Rotating before bounding: four Pauli strings on two qubits

Each site has a spin ½ with Pauli matrices X, Y, Z, and a string is a product of these. Enclose the lowest eigenvalue E₀ of
  (a) H = X₁X₂ + 3X₁Z₂ − 3Z₁Z₂ − 2X₁Y₂
  (b) H = 4X₁X₂ + 2X₁Z₂ − 4Z₁Z₂ + X₁Y₂
  (c) H = −X₁X₂ + 2X₁Z₂ − 3Z₁Z₂ + 3X₁Y₂

Bounds, including intermediate ones, are rounded outwards (lower ones down, upper ones up). Percentages come from the rounded numbers as printed.

(a) A sum Σ aP of mutually anticommuting strings squares to Σ a², so it is at least −√(Σ a²). Splitting the terms into such groups,
  X₁X₂ − 2X₁Y₂ ≥ −√(1 + 4) = −√5
  3X₁Z₂ − 3Z₁Z₂ ≥ −√(9 + 9) = −3√2
and E₀ ≥ −3√2 − √5 ≥ −6.4788.

A unitary U = exp(iθG/2) keeps the spectrum but changes this bound, so G and θ can be chosen to improve it. A string P that anticommutes with G becomes U†PU = cP + i·sPG, where c = cos θ and s = sin θ. G = Y₁ with c = 0.6, s = 0.8 sends
  X₁X₂ → 0.6X₁X₂ − 0.8Z₁X₂, 3X₁Z₂ → 1.8X₁Z₂ − 2.4Z₁Z₂, −3Z₁Z₂ → −1.8Z₁Z₂ − 2.4X₁Z₂, −2X₁Y₂ → −1.2X₁Y₂ + 1.6Z₁Y₂
and gives H′ = 0.6X₁X₂ − 0.8Z₁X₂ − 0.6X₁Z₂ − 4.2Z₁Z₂ − 1.2X₁Y₂ + 1.6Z₁Y₂.

Grouping again,
  0.6X₁X₂ − 0.6X₁Z₂ − 1.2X₁Y₂ ≥ −1.47
  −0.8Z₁X₂ − 4.2Z₁Z₂ + 1.6Z₁Y₂ ≥ −4.566
so E₀ ≥ −6.036.

For an upper bound, use the original H and start from the state with Z₁Z₂ = X₁Y₂ = 1. Apply U in turn for
  G = Y₁, c₁ = 15/17, s₁ = 8/17
  G = Z₂, c₂ = 15/17, s₂ = −8/17
Only products of the fixed strings have nonzero means in the starting state, so ⟨X₁X₂⟩ = c₁s₂ = −120/289, ⟨X₁Z₂⟩ = −s₁ = −8/17, ⟨Z₁Z₂⟩ = c₁ = 15/17, ⟨X₁Y₂⟩ = c₁c₂ = 225/289. This gives ⟨H⟩ = −120/289 + 3·(−8/17) − 3·(15/17) − 2·(225/289) = −1743/289 ≤ −6.0311.

Hence −6.036 ≤ E₀ ≤ −6.0311, a gap of 0.081% of the trial energy's depth below the spectrum's mean (at 0). Numerically (uncertified) E₀ ≈ −6.03460, so the upper bound has 71% of the slack.

(b) Grouping the terms,
  4X₁X₂ + 2X₁Z₂ + X₁Y₂ ≥ −√(16 + 4 + 1) = −√21
  −4Z₁Z₂ ≥ −4
and E₀ ≥ −4 − √21 ≥ −8.5826.

G = Y₁ with c = 0.6, s = 0.8 sends
  4X₁X₂ → 2.4X₁X₂ − 3.2Z₁X₂, 2X₁Z₂ → 1.2X₁Z₂ − 1.6Z₁Z₂, −4Z₁Z₂ → −2.4Z₁Z₂ − 3.2X₁Z₂, X₁Y₂ → 0.6X₁Y₂ − 0.8Z₁Y₂
and gives H′ = 2.4X₁X₂ − 3.2Z₁X₂ − 2X₁Z₂ − 4Z₁Z₂ + 0.6X₁Y₂ − 0.8Z₁Y₂.

Grouping again,
  2.4X₁X₂ − 2X₁Z₂ + 0.6X₁Y₂ ≥ −3.182
  −3.2Z₁X₂ − 4Z₁Z₂ − 0.8Z₁Y₂ ≥ −5.185
so E₀ ≥ −8.367.

For an upper bound, use the original H and start from the state with X₁X₂ = −1, Z₁Z₂ = 1. Apply U in turn for
  G = Y₁, c₁ = 40/41, s₁ = 9/41
  G = Z₂, c₂ = 24/25, s₂ = −7/25
Then ⟨X₁X₂⟩ = −c₁c₂ = −192/205, ⟨X₁Z₂⟩ = −s₁ = −9/41, ⟨Z₁Z₂⟩ = c₁ = 40/41, ⟨X₁Y₂⟩ = c₁s₂ = −56/205. This gives ⟨H⟩ = 4·(−192/205) + 2·(−9/41) − 4·(40/41) − 56/205 = −1714/205 ≤ −8.3609.

Hence −8.367 ≤ E₀ ≤ −8.3609, a gap of 0.073% of the trial energy's depth below the spectrum's mean (at 0). Numerically E₀ ≈ −8.36569, so the upper bound has 79% of the slack.

(c) Grouping the terms,
  −X₁X₂ + 2X₁Z₂ + 3X₁Y₂ ≥ −√(1 + 4 + 9) = −√14
  −3Z₁Z₂ ≥ −3
and E₀ ≥ −3 − √14 ≥ −6.7417.

G = Y₁ with c = 0.6, s = 0.8 sends
  −X₁X₂ → −0.6X₁X₂ + 0.8Z₁X₂, 2X₁Z₂ → 1.2X₁Z₂ − 1.6Z₁Z₂, −3Z₁Z₂ → −1.8Z₁Z₂ − 2.4X₁Z₂, 3X₁Y₂ → 1.8X₁Y₂ − 2.4Z₁Y₂
and gives H′ = −0.6X₁X₂ + 0.8Z₁X₂ − 1.2X₁Z₂ − 3.4Z₁Z₂ + 1.8X₁Y₂ − 2.4Z₁Y₂.

Grouping again,
  −0.6X₁X₂ − 1.2X₁Z₂ + 1.8X₁Y₂ ≥ −2.245
  0.8Z₁X₂ − 3.4Z₁Z₂ − 2.4Z₁Y₂ ≥ −4.238
so E₀ ≥ −6.483.

For an upper bound, use the original H and take the state (unnormalized, with Z = 1 on ↑):
  6|↑↑⟩ − i|↑↓⟩ − |↓↑⟩ + (2 − 6i)|↓↓⟩ on sites 1 and 2, with ⟨X₁X₂⟩ = 4/13, ⟨X₁Y₂⟩ = −35/39, ⟨X₁Z₂⟩ = −4/13, ⟨Z₁Z₂⟩ = 37/39
This gives ⟨H⟩ = −4/13 + 2·(−4/13) − 3·(37/39) + 3·(−35/39) = −84/13 ≤ −6.4615.

Hence −6.483 ≤ E₀ ≤ −6.4615, a gap of 0.33% of the trial energy's depth below the spectrum's mean (at 0). Numerically E₀ ≈ −6.4787, so the upper bound has 80% of the slack.